A particle in a wavy disc with the harmonics 1, 3 and 5

A hard wall follows (ρ cos t, ρ sin t), with ρ = 1 + 0.2 cos t + 0.05 cos 3t + 0.05 cos 5t. Bound the lowest eigenvalue λ of the continuum −∇² inside.

Bounds, including those on the sums u and v, are rounded outwards (lower ones down, upper ones up). Percentages come from the printed bounds.

The area is 1.0225π, so Faber–Krahn gives λ ≥ 5.655. In polar coordinates, these two sums solve −∇²ψ = k²ψ exactly, for k = 2.34 and 2.47:

u = J₀(2.34r) + 0.46 J₁(2.34r) cos θ + 0.03 J₂(2.34r) cos 2θ + 0.33 J₃(2.34r) cos 3θ − 0.17 J₄(2.34r) cos 4θ + 3.4 J₅(2.34r) cos 5θ
v = J₀(2.47r) + 0.56 J₁(2.47r) cos θ − 0.06 J₂(2.47r) cos 2θ + 0.33 J₃(2.47r) cos 3θ − 0.38 J₄(2.47r) cos 4θ + 2.6 J₅(2.47r) cos 5θ

Along the part of the wall that symmetry doesn't repeat, with each term rounded to three decimals and left out if that gives zero:

t | r | u on the wall | v on the wall
0° | 1.300 | −0.274 + 0.149 + 0.015 + 0.104 − 0.023 + 0.155 = 0.126 | −0.323 + 0.144 − 0.029 + 0.114 − 0.061 + 0.148 = −0.007
15° | 1.241 | −0.226 + 0.166 + 0.013 + 0.068 − 0.010 + 0.033 = 0.044 | −0.282 + 0.170 − 0.025 + 0.075 − 0.027 + 0.032 = −0.057
30° | 1.130 | −0.117 + 0.183 + 0.007 + 0.008 − 0.074 = 0.007 | −0.181 + 0.200 − 0.014 + 0.020 − 0.071 = −0.046
45° | 1.071 | −0.051 + 0.161 − 0.051 + 0.013 − 0.047 = 0.025 | −0.118 + 0.181 − 0.057 + 0.034 − 0.046 = −0.006
60° | 1.075 | −0.056 + 0.113 − 0.007 − 0.072 + 0.006 + 0.034 = 0.018 | −0.122 + 0.127 + 0.014 − 0.081 + 0.017 + 0.033 = −0.012
75° | 1.065 | −0.044 + 0.059 − 0.012 − 0.050 − 0.006 + 0.063 = 0.010 | −0.111 + 0.067 + 0.024 − 0.056 − 0.017 + 0.061 = −0.032
90° | 1.000 | 0.034 − 0.013 − 0.010 = 0.011 | −0.033 + 0.027 − 0.027 = −0.033
105° | 0.935 | 0.117 − 0.066 − 0.010 + 0.037 − 0.004 − 0.035 = 0.039 | 0.050 − 0.078 + 0.022 + 0.042 − 0.011 − 0.034 = −0.009
120° | 0.925 | 0.130 − 0.129 − 0.006 + 0.052 + 0.004 − 0.017 = 0.034 | 0.064 − 0.152 + 0.012 + 0.058 + 0.010 − 0.017 = −0.025
135° | 0.929 | 0.125 − 0.182 + 0.037 + 0.008 + 0.025 = 0.013 | 0.058 − 0.214 + 0.042 + 0.021 + 0.024 = −0.069
150° | 0.870 | 0.203 − 0.229 + 0.005 + 0.003 + 0.023 = 0.005 | 0.139 − 0.273 − 0.012 + 0.008 + 0.022 = −0.116
165° | 0.759 | 0.355 − 0.258 + 0.008 − 0.022 − 0.002 − 0.004 = 0.077 | 0.297 − 0.315 − 0.017 − 0.026 − 0.005 − 0.003 = −0.069
180° | 0.700 | 0.434 − 0.264 + 0.008 − 0.025 − 0.003 − 0.009 = 0.141 | 0.381 − 0.324 − 0.017 − 0.029 − 0.008 − 0.009 = −0.006

A fine grid with a bound on the second derivative proves u ≥ 0.0022 and v ≤ −0.0038 on the whole wall. As v(0) = 1, a nodal domain of v lies inside, so λ ≤ 2.47² = 6.1009. If u were negative somewhere inside, that nodal domain would have the level 2.34², and so by Faber–Krahn an area of at least 1.056π. The area 1.0225π is too small. So u is positive, and by Barta λ ≥ 2.34² = 5.4756, which falls short of the first bound. Linear programs for the coefficients, which must leave a margin for the gaps in the grid, give:

highest order | lower | upper | gap/upper | time
0 | 3.4 | 11.9 | 71% | 0.2 s
1 | 4.75 | 6.69 | 29% | 0.3 s
2 | 5.06 | 6.55 | 23% | 0.4 s
4 | 5.24 | 6.24 | 16% | 0.6 s
7 | 5.66 | 5.89 | 3.9% | 0.8 s
11 | 5.733 | 5.823 | 1.5% | 1.2 s
17 | 5.754 | 5.804 | 0.86% | 1.7 s

The best lower bound, 5.754, beats Faber–Krahn by 1.8%.